At which order in the interaction does each density-matrix bound fail? Cyclic CH₄NP, (6e, 6o)

The model geometry is C1, with these bond lengths in Å: C–N 1.44; C–P 1.84; P–N 1.79; C–H1 1.09; C–H2 1.09; N–H3 1.02; P–H4 1.43. Angles: H1–C–N 115°, H2–C–N 119°, H3–N–C 113°, H4–P–C 98°. Dihedrals: P–C–N–H3 −105°, H1–C–N–P −112°, H2–C–N–P 106°, H4–P–C–N −90°. H is the Coulomb Hamiltonian of 6 electrons in the 6 active orbitals of a singlet CASSCF/cc-pVDZ solution, with 13 inner orbitals kept full. The orbitals listed are the canonical Hartree–Fock orbitals of this H. This finite model is defined by its integrals in double precision, and its lower bounds say nothing about the continuum.

Orbitals (main atomic weights):
1: σ(C–N, C–P); N 2p 44%, C 2p 28%
2: σ(C–N, P–N); N 2p 52%, C 2p 24%
3: σ(C–P); P 3p 49%, C 2p 29%
4: σ*(P–N, C–P); P 3p 46%, C 2p 28%
5: σ*(P–N, C–P); P 3p 48%, N 2p 15%, C 2p 10%
6: σ*(C–N); C 2p 37%, N 2p 32%

The determinant Φ with occupations |222000⟩ lies at −435.3341 hartree. E is H's lowest singlet eigenvalue, in millihartree (mEh) from there, and −E will be called the correlation energy. Now let F be Φ's Fock operator and H(λ) = F + λ(H − F), with integrals again in double precision. E(λ) is its lowest singlet eigenvalue minus ⟨Φ|H(λ)|Φ⟩. How do the lower bounds on E(λ)/λ² depend on λ?

Energy bounds are rounded outwards (lower ones down, upper ones up). The gaps and percentages that follow come from the printed numbers.

⟨H⟩ is linear in the one- and two-electron density matrices (the moments), so its minimum under conditions that every state obeys is a lower bound, here certified in interval arithmetic. The minimizing moments are called the optimum. With annihilators a, occupations n = a†a and their total N, ⟨B†B⟩ ≥ 0 for any linear combination B of monomials aa (D), a†a† (Q) or a†a (G). For aaa (T1) or a†aa (T2), the three-electron terms cancel in ⟨B†B + BB†⟩ ≥ 0. The moments are spin-invariant, and obey the sum rules ⟨X(N − 6)⟩ = ⟨XS_z⟩ = 0 for X = 1 or a†a.

The orbital energies are −795, −498, −412, 303, 515, 690 mEh. As λ → 0, E/λ² tends to the MP2 energy. In it, moving electrons i,j → a,b gives −c(x² + y² − xy)/Δ, with the repulsion integrals x = (i,a|j,b) and y = (i,b|j,a), the rise Δ in orbital energies, and c = 1, 2 or 4 orderings of the indices. The largest terms are:
1,2 → 4,6: (1,4|2,6) = 7 and (1,6|2,4) = −61, so −4×(7² + 61² + 7×61)/2286 = −7.3
3,3 → 4,4: (3,4|3,4) = 101, so −101²/1430 = −7.1
2,3 → 4,5: (2,4|3,5) = −39 and (2,5|3,4) = −62, so −4×(39² + 62² − 39×62)/1728 = −6.8
1,1 → 6,6: (1,6|1,6) = 128, so −128²/2970 = −5.5
1,2 → 6,6: (1,6|2,6) = −69, so −2×69²/2673 = −3.6
1,3 → 4,5: (1,4|3,5) = −20 and (1,5|3,4) = −44, so −4×(20² + 44² − 20×44)/2025 = −2.9
1,3 → 5,6: (1,5|3,6) = 16 and (1,6|3,5) = 47, so −4×(16² + 47² − 16×47)/2412 = −2.8
From unrounded integrals, all terms add up to −54.76 (uncertified).

Bounds on E/λ², from above by the numerically exact full-CI state Ψ, with each gap as a share of that correlation energy. Pauli caps each spin orbital at one electron, and – was not solved.
λ | weight of Φ | upper | D+Pauli | DQ | DG | DQG | DQG+T1 | DQG+T1+T2
1/32 | 0.99997 | −55.197 | −18413 (33259%) | −219.0 (297%) | −59.05 (7.0%) | −57.85 (4.8%) | −55.402 (0.37%) | –
1/16 | 0.99989 | −55.641 | −9656 (17254%) | −220.6 (296%) | −59.54 (7.0%) | −58.32 (4.8%) | −55.848 (0.37%) | –
1/8 | 0.9996 | −56.5524 | −5263 (9206%) | −224.0 (296%) | −60.53 (7.0%) | −59.29 (4.8%) | −56.764 (0.37%) | −56.5530 (0.0011%)
1/4 | 0.9981 | −58.4614 | −3038 (5097%) | −231.0 (295%) | −62.66 (7.2%) | −61.36 (5.0%) | −58.703 (0.41%) | −58.4649 (0.0060%)
1/2 | 0.9911 | −62.6782 | −1878 (2896%) | −246.5 (293%) | −67.49 (7.7%) | −66.06 (5.4%) | −63.083 (0.65%) | −62.7057 (0.044%)
1 | 0.951 | −73.276 | −1245 (1599%) | −286 (290%) | −80.23 (9.5%) | −78.53 (7.2%) | −74.656 (1.9%) | −73.546 (0.37%)
2 | 0.456 | −120.60 | −952 (689%) | −750 (522%) | −135.72 (13%) | −133.16 (10%) | −125.80 (4.3%) | −122.81 (1.8%)
−1/2 | 0.9948 | −48.5499 | −2264 (4563%) | −195.6 (303%) | −52.11 (7.3%) | −50.97 (5.0%) | −48.889 (0.70%) | −48.5572 (0.015%)
−1 | 0.983 | −43.5531 | −1501 (3346%) | −179.6 (312%) | −47.07 (8.1%) | −45.95 (5.5%) | −44.119 (1.3%) | −43.5873 (0.079%)
seconds at λ = 1 | – | – | 0.05 | 0.05 | 0.07 | 0.08 | 0.2 | 1.1

If a gap in E goes as λᵖ, then doubling λ multiplies the gap in E/λ² by 2ᵖ⁻².
conditions | λ | p
D+Pauli | 1/32 to 1/16 | 2 + log₂(9600.359/18357.803) = 1.1
DQ | 1/32 to 1/16 | 2 + log₂(164.959/163.803) = 2.0
DG | 1/32 to 1/16 | 2 + log₂(3.899/3.853) = 2.0
DQG | 1/32 to 1/16 | 2 + log₂(2.679/2.653) = 2.0
DQG+T1 | 1/32 to 1/16 | 2 + log₂(0.207/0.205) = 2.0
DQG+T1+T2 | 1/4 to 1/2 | 2 + log₂(0.0275/0.0035) = 5.0
To judge by these couplings: D+Pauli fails already at first order; DQ, DG, DQG and DQG+T1 get the second-order (MP2) term wrong; DQG+T1+T2 has an error that falls much faster than λ².

An eigenvalue is the least value of a condition's mean square over B with coefficients of norm 1. These are uncertified, like the moments below (– if above −10⁻⁵).
λ | 1/8 | 1/4 | 1/2 | 1 | 2 | −1/2 | −1
G at the DQ optimum | −0.0050 | −0.021 | −0.088 | −0.35 | −2.0 | −0.062 | −0.19
T1 at the DQG optimum | −0.00004 | −0.00016 | −0.00080 | −0.0042 | −0.063 | −0.00056 | −0.0021
T2 at the DQG optimum | −0.00006 | −0.00027 | −0.0012 | −0.0071 | −0.088 | −0.00086 | −0.0031

At λ = 1/4, the DQ optimum violates G, for example on orbitals 4, 5 [σ*(P–N, C–P)]. Take B₁ = a†₅↑a₄↓ and B₂ = a†₄↑a₅↓.
rounded mean of | Ψ | DQ
B₁†B₁ = n₄↓(1−n₅↑) = n₄↓ − n₄↓n₅↑ | 0.0007 | −0.0004
B₂†B₂ = (1−n₄↑)n₅↓ = n₅↓ − n₄↑n₅↓ | 0.0003 | −0.0004
B₁†B₂ = a†₄↓a₅↑a†₄↑a₅↓ = −a†₄↑a†₄↓a₅↓a₅↑ | −0.0002 | −0.0020
The last column's −0.0004 for B₁ is already impossible, and the cross term makes it worse. For B = B₁ + B₂, ⟨B†B⟩ = −0.0004 − 0.0004 − 2×0.0020 = −0.0048, against 0.0006 in Ψ.

At λ = 1/4, the DQG optimum violates T1, for example on orbitals 1 [σ(C–N, C–P)], 4, 5 [σ*(P–N, C–P)] and 6 [σ*(C–N)]. Take B₁ = a₅↑a₄↑a₁↑ and B₂ = a₆↑a₅↑a₁↑ (braces are anticommutators).
rounded mean of | Ψ | DQG
{B₁†, B₁} = n₁↑n₄↑n₅↑ + (1−n₁↑)(1−n₄↑)(1−n₅↑) = 1 − n₁↑ − n₄↑ − n₅↑ + n₁↑n₄↑ + n₁↑n₅↑ + n₄↑n₅↑ | 0.00029 | 0.00021
{B₂†, B₂} = n₁↑n₅↑n₆↑ + (1−n₁↑)(1−n₅↑)(1−n₆↑) | 0.00006 | 0.00000
{B₁†, B₂} = −[n₁↑n₅↑ − (1−n₁↑)(1−n₅↑)]a†₄↑a₆↑ = (1 − n₁↑ − n₅↑)a†₄↑a₆↑ | −0.00009 | −0.00010
In the last column B₂ has a mean square of about zero, which by Cauchy–Schwarz leaves no room for such a cross term. For B = B₁ + 2B₂, ⟨B†B + BB†⟩ = 0.00021 + 4×0.00000 − 4×0.00010 = −0.00019, against 0.00017 in Ψ.

At λ = 1/4, the DQG optimum violates T2, for example on orbitals 1 [σ(C–N, C–P)], 2 [σ(C–N, P–N)] and 6 [σ*(C–N)]. Take B₁ = a†₁↓a₂↑a₁↑ and B₂ = a†₆↓a₆↑a₁↑.
rounded mean of | Ψ | DQG
{B₁†, B₁} = n₁↑(1−n₁↓)n₂↑ + (1−n₁↑)n₁↓(1−n₂↑) = n₁↓ − n₁↑n₁↓ + n₁↑n₂↑ − n₁↓n₂↑ | 0.000238 | 0.000128
{B₂†, B₂} = n₁↑n₆↑(1−n₆↓) + (1−n₁↑)(1−n₆↑)n₆↓ | 0.000102 | 0.000090
{B₁†, B₂} = [n₁↑ + (1−n₁↑)]a†₂↑a†₆↓a₆↑a₁↓ = a†₂↑a†₆↓a₆↑a₁↓ | 0.000112 | 0.000136
In the last column the cross term's size exceeds the Cauchy–Schwarz limit √(0.000128×0.000090) = 0.000107. For B = B₁ − B₂, ⟨B†B + BB†⟩ = 0.000128 + 0.000090 − 2×0.000136 = −0.000054, against 0.000116 in Ψ.

At λ = 2, the DQ optimum violates G, for example on orbitals 3 [σ(C–P)], 4 [σ*(P–N, C–P)] and 6 [σ*(C–N)]. Take B₁ = a†₄↑a₆↓ and B₂ = a†₃↑a₆↓.
rounded mean of | Ψ | DQ
B₁†B₁ = (1−n₄↑)n₆↓ = n₆↓ − n₄↑n₆↓ | 0.085 | 0.134
B₂†B₂ = (1−n₃↑)n₆↓ = n₆↓ − n₃↑n₆↓ | 0.047 | −0.034
B₁†B₂ = −n₆↓a†₃↑a₄↑ | −0.006 | −0.433
The last column's −0.034 for B₂ is already impossible, and the cross term makes it worse. For B = B₁ + B₂, ⟨B†B⟩ = 0.134 − 0.034 − 2×0.433 = −0.766, against 0.120 in Ψ.

At λ = −1, the DG optimum violates Q, for example on orbitals 1 [σ(C–N, C–P)], 2 [σ(C–N, P–N)], 5 [σ*(P–N, C–P)] and 6 [σ*(C–N)]. Take B₁ = a†₅↑a†₅↓, B₂ = a†₆↑a†₆↓, B₃ = a†₂↑a†₂↓ and B₄ = a†₁↑a†₁↓.
rounded mean of | Ψ | DG
B₁†B₁ = (1−n₅↑)(1−n₅↓) = 1 − n₅↑ − n₅↓ + n₅↑n₅↓ | 0.9933 | 0.9936
B₂†B₂ = (1−n₆↑)(1−n₆↓) = 1 − n₆↑ − n₆↓ + n₆↑n₆↓ | 0.9920 | 0.9920
B₃†B₃ = (1−n₂↑)(1−n₂↓) = 1 − n₂↑ − n₂↓ + n₂↑n₂↓ | 0.0029 | 0.0046
B₄†B₄ = (1−n₁↑)(1−n₁↓) = 1 − n₁↑ − n₁↓ + n₁↑n₁↓ | 0.0019 | 0.0029
B₁†B₂ = a₅↓a₅↑a†₆↑a†₆↓ = a†₆↑a†₆↓a₅↓a₅↑ | 0.0006 | 0.0029
B₁†B₃ = a₅↓a₅↑a†₂↑a†₂↓ = a†₂↑a†₂↓a₅↓a₅↑ | 0.0253 | 0.0394
B₁†B₄ = a₅↓a₅↑a†₁↑a†₁↓ = a†₁↑a†₁↓a₅↓a₅↑ | 0.0140 | 0.0321
B₂†B₃ = a₆↓a₆↑a†₂↑a†₂↓ = a†₂↑a†₂↓a₆↓a₆↑ | 0.0216 | 0.0315
B₂†B₄ = a₆↓a₆↑a†₁↑a†₁↓ = a†₁↑a†₁↓a₆↓a₆↑ | 0.0347 | 0.0433
B₃†B₄ = a₂↓a₂↑a†₁↑a†₁↓ = a†₁↑a†₁↓a₂↓a₂↑ | 0.0009 | −0.0001
For B = B₁ + B₂ − 8B₃ − 12B₄, the last column gives ⟨B†B⟩ = 0.9936 + 0.9920 + 64×0.0046 + 144×0.0029 + 2×0.0029 − 16×0.0394 − 24×0.0321 − 16×0.0315 − 24×0.0433 − 192×0.0001 = −0.2598, against 0.6993 in Ψ.

The DQ gap is 31 times the DG gap with repulsion (λ = 1), and 39 times it with attraction (λ = −1).